Rydberg blockade on a 12-site patch of the triangular lattice, at detuning Δ = 1

12 atoms sit on a triangular grid of spacing 1 (dots are empty):
 .   .   1   2
   3   4   5   6
 7   8   9  10
  11  12   .   .
A radius of 1.3 blockades 23 pairs: 1–2, 1–4, 1–5, 2–5, 2–6, 3–4, 3–7, 3–8, 4–5, 4–8, 4–9, 5–6, 5–9, 5–10, 6–10, 7–8, 7–11, 8–9, 8–11, 8–12, 9–10, 9–12, 11–12. No such pair may be doubly excited. In units of half the Rabi frequency, H = −Σ σˣᵢ − Δk on the allowed configurations, where k counts excited atoms and Δ = 1. Bound the lowest energy E₀.

Bounds, including those on Hψ/ψ, ⟨k⟩ and the cliques' levels, are rounded outwards (lower ones down, upper ones up). Widths come from the printed bounds.

Keeping the blockade only inside the cliques {1,2}, {3,7}, {4,8,9}, {5,6,10}, {11,12} enlarges the space, which can only lower the energy. Each clique is then a superatom whose drive grows as √size, with lowest level −(1 + √(1 + 4×3))/2 > −2.303 and −(1 + √(1 + 4×2))/2 = −2, so E₀ ≥ −2×2.303 − 3×2 = −10.606.

Off-diagonal elements are ≤ 0, so E₀ ≥ min Hψ/ψ for any ψ > 0 (Barta). The N(k) configurations with k excitations leave at most F(k) atoms free to be excited. Take ψ = 0.89ᵏ. Then Hψ/ψ (last column) is lowest for an excited set that leaves the most free:
k | N | such a set | its free atoms | F | −k/0.89 − k − 0.89F ≥
0 | 1 | {} | {1…12} | 12 | −10.68
1 | 12 | {1} | {3,6…12} | 8 | −9.25
2 | 43 | {1,6} | {3,7,8,9,11,12} | 6 | −9.59
3 | 52 | {1,3,6} | {9,11,12} | 3 | −9.05
4 | 21 | {1,3,6,9} | {11} | 1 | −9.39
5 | 2 | {1,3,6,9,11} | {} | 0 | −10.62
So this ψ gives E₀ ≥ −10.68. From above, ψ = 0.95ᵏ weights the rows by N×0.9025ᵏ ≈ 1, 10.8, 35.0, 38.2, 13.9, 1.20. The unrounded weights give ⟨k⟩ ≥ 2.567, so E₀ ≤ −(1 + 2/0.95)⟨k⟩ ≤ −7.97.

Now let ψ be any function of k. Barta gives E₀ ≥ −9.37 if every ratio r(k) = ψ(k+1)/ψ(k) has F(k)r(k) ≤ 9.37 − k − k/r(k−1). Rounding each down:
  r(0) = 9.37/12 → 0.78
  r(1) = (9.37 − 1 − 1/0.78)/8 → 0.885
  r(2) = (9.37 − 2 − 2/0.885)/6 → 0.851
  r(3) = (9.37 − 3 − 3/0.851)/3 → 0.948
  r(4) = (9.37 − 4 − 4/0.948)/1 → 1.15
and finally 9.37 − 5 − 5/1.15 ≈ 0.022 ≥ 0. This is a tridiagonal eigenproblem with squared off-diagonals (k+1)F(k) = 12, 16, 18, 12, 5. Rayleigh's upper bound replaces F(k) by its mean (k+1)N(k+1)/N(k), giving 12, 2²×43/12 ≈ 14.3, 3²×52/43 ≈ 10.9, 4²×21/52 ≈ 6.46, 5²×2/21 ≈ 2.38.

Or each excited atom brings its own factor:
atoms | neighbours | factor | true occupation ≈
1, 3, 10, 12 | 1: {2,4,5} | 0.97 | 0.34
2, 6, 7, 11 | 2: {1,5,6} | 0.97 | 0.29
4, 9 | 4: {1,3,5,8,9} | 0.97 | 0.24
5, 8 | 5: {1,2,4,6,9,10} | 0.24 | 0.01
Of the 131 configurations, none is worse than the first of these three:
  {5,8} excited, none free: −2 − 2/0.24 ≥ −10.334
  none excited, all free: −10×0.97 − 2×0.24 ≥ −10.180
  {1,3,6,9,11} excited, none free: −5 − 5/0.97 ≥ −10.155
So E₀ ≥ −10.334, against −10.68 with one factor.

Barta's and Rayleigh's bounds, each optimized separately, with parameters counted after symmetry and widths relative to the 3.444 that driving provably gains below −5:
  ψ(k), from the two tridiagonal eigenvalues (5 parameters): [−9.3665, −8.0695], 38%
  a factor per excited atom (4 parameters): [−10.1669, −8.2265], 56%
  × a function of k (8 parameters): [−9.1591, −8.2699], 26%
  × a factor per free atom (12 parameters): [−8.6867, −8.4036], 8.2%
  × pair factors at distance 2 in the blockade graph (18 parameters): [−8.5751, −8.4220], 4.4%
  eigenvector (all 131 configurations): [−8.4441, −8.4440]

Eigenvectors also give E₀ ≥ −7.7421 at Δ = 0.75 and −9.2415 at 1.25. By concavity in Δ, the ground state's ⟨k⟩ lies between 4(8.444 − 7.7421) = 2.8076 and 4(9.2415 − 8.444) = 3.19.